Ising network of six spins with a mode that stretches two bonds

With Pauli matrices X, Y, Z, and no cut-off on the quanta, whose energy is the unit,
H = h + a†a + gV(a + a†), g = 0.4,
h = X₁ + X₂ + X₃ + X₄ + X₅ + X₆ − 0.5(Z₁Z₂ + Z₁Z₆ + Z₂Z₃ + Z₃Z₄ + Z₃Z₅ + Z₃Z₆ + Z₄Z₅ + Z₅Z₆),
V = Z₁Z₆ + Z₃Z₄.
Enclose the lowest energy E.

Bounds are rounded outwards (lower ones down, upper ones up). Gaps come from the printed numbers.

h has the lowest level −6.6686. With |A|² = A†A, dropping |a + gV|² leaves h − 0.16V² ≥ −7.057, where
V² = 2 + 2Z₁Z₃Z₄Z₆.
The bound ignores the commutators
C = [h, V] = −2i(Y₁Z₆ + Z₁Y₆ + Y₃Z₄ + Z₃Y₄),
D = [V, C] = −4(X₁ + X₃ + X₄ + X₆),
C†C = 16 + 8(X₁X₆ + X₃X₄) + 8(Y₁Y₃Z₄Z₆ + Y₁Z₃Y₄Z₆ + Z₁Y₃Z₄Y₆ + Z₁Z₃Y₄Y₆).

Eigenstates have ⟨[H, Va]⟩ = ⟨(C − V)a − gV²⟩ = 0. Adding cg times this and its adjoint turns the square into |a + g(1 − c)V − gcC|², and leaves h − g²[(1 + c²)V² − c(1 − c)D + c²C†C]. Its lowest level, a lower bound on E for any c, is at least −6.971 at c = 0.05, −6.919 at 0.1, −6.901 at 0.15, −6.918 at 0.2 and −6.971 at 0.25 (near the best of eleven values tried, 20 ms in all). For c = 0.15 the operator is
h − 0.1636V² + 0.0204D − 0.0036C†C = −0.3848 + 0.9184(X₁ + X₃ + X₄ + X₆) + X₂ + X₅ − 0.5(Z₁Z₂ + Z₁Z₆ + Z₂Z₃ + Z₃Z₄ + Z₃Z₅ + Z₃Z₆ + Z₄Z₅ + Z₅Z₆) − 0.0288(X₁X₆ + X₃X₄) − 0.0288(Y₁Y₃Z₄Z₆ + Y₁Z₃Y₄Z₆ + Z₁Y₃Z₄Y₆ + Z₁Z₃Y₄Y₆) − 0.3272Z₁Z₃Z₄Z₆.

The adiabatic bound works with the coordinate q = (a + a†)/2 instead. The zero-point energy of an oscillator of frequency κ gives a†a ≥ (1 − κ²)q² − (1 − κ)/2, and what is left can be minimized at each q. The lowest level of h + 0.8qV is concave in q, so it lies above its chords, and its slope is at most 1.6 in size. At q = −1, −0.8, …, 1 it is at least −7.541, −7.329, −7.134, −6.957, −6.801, −6.669, −6.563, −6.485, −6.435, −6.416, −6.426. With κ = 0.55 the worst piece is −6.549 + 0.975q + 0.6975q² − 0.225, at q ≈ −0.699, so E ≥ −7.115. A finer and wider grid gives −7.113 at κ = 0.55, and a coherent state at q = −0.4 gives E ≤ −6.796.

Ritz gives −6.813 with 1 quantum, −6.8448 with 2 and −6.851364 with 4. From below, E ≥ x if every 64×64 pivot Fₙ = h + n − x − (n + 1)g²VFₙ₊₁⁻¹V is positive, where a completed square shows Fₙ ≥ n/2 for large n. With that and Ritz at 16 quanta, E is in [−6.8514589, −6.8514588] (0.1 s). Relative to the shift from h's level (≈ 0.183) the gaps are 112% (square), 27% (commutator) and 143% (adiabatic).

uncertified means | h | V² | D | C†C
lowest level at c = 0 | −6.65 | 2.53 | 12.95 | 26.25
at c = 0.15 | −6.64 | 2.58 | 12.48 | 26.40
Ritz state, with ⟨a†a⟩ ≈ 0.18 | −6.59 | 2.58 | 12.21 | 27.44

As g varies, with the lower bounds on the left:
g | square | commutator (c) | adiabatic (κ) | E | coherent state
0.1 | −6.692 | −6.682 (0.15) | −6.751 (0.92) | [−6.679, −6.678] | −6.674
0.2 | −6.763 | −6.722 (0.15) | −6.848 (0.8) | [−6.709, −6.708] | −6.692
0.3 | −6.883 | −6.792 (0.15) | −6.967 (0.7) | [−6.763, −6.762] | −6.729
0.4 | −7.057 | −6.901 (0.15) | −7.113 (0.55) | [−6.852, −6.851] | −6.796
0.6 | −7.589 | −7.290 (0.15) | −7.563 (0.25) | [−7.205, −7.204] | −7.132
0.8 | −8.416 | −8.043 (0.1) | −8.386 (0.1) | [−7.959, −7.958] | −7.914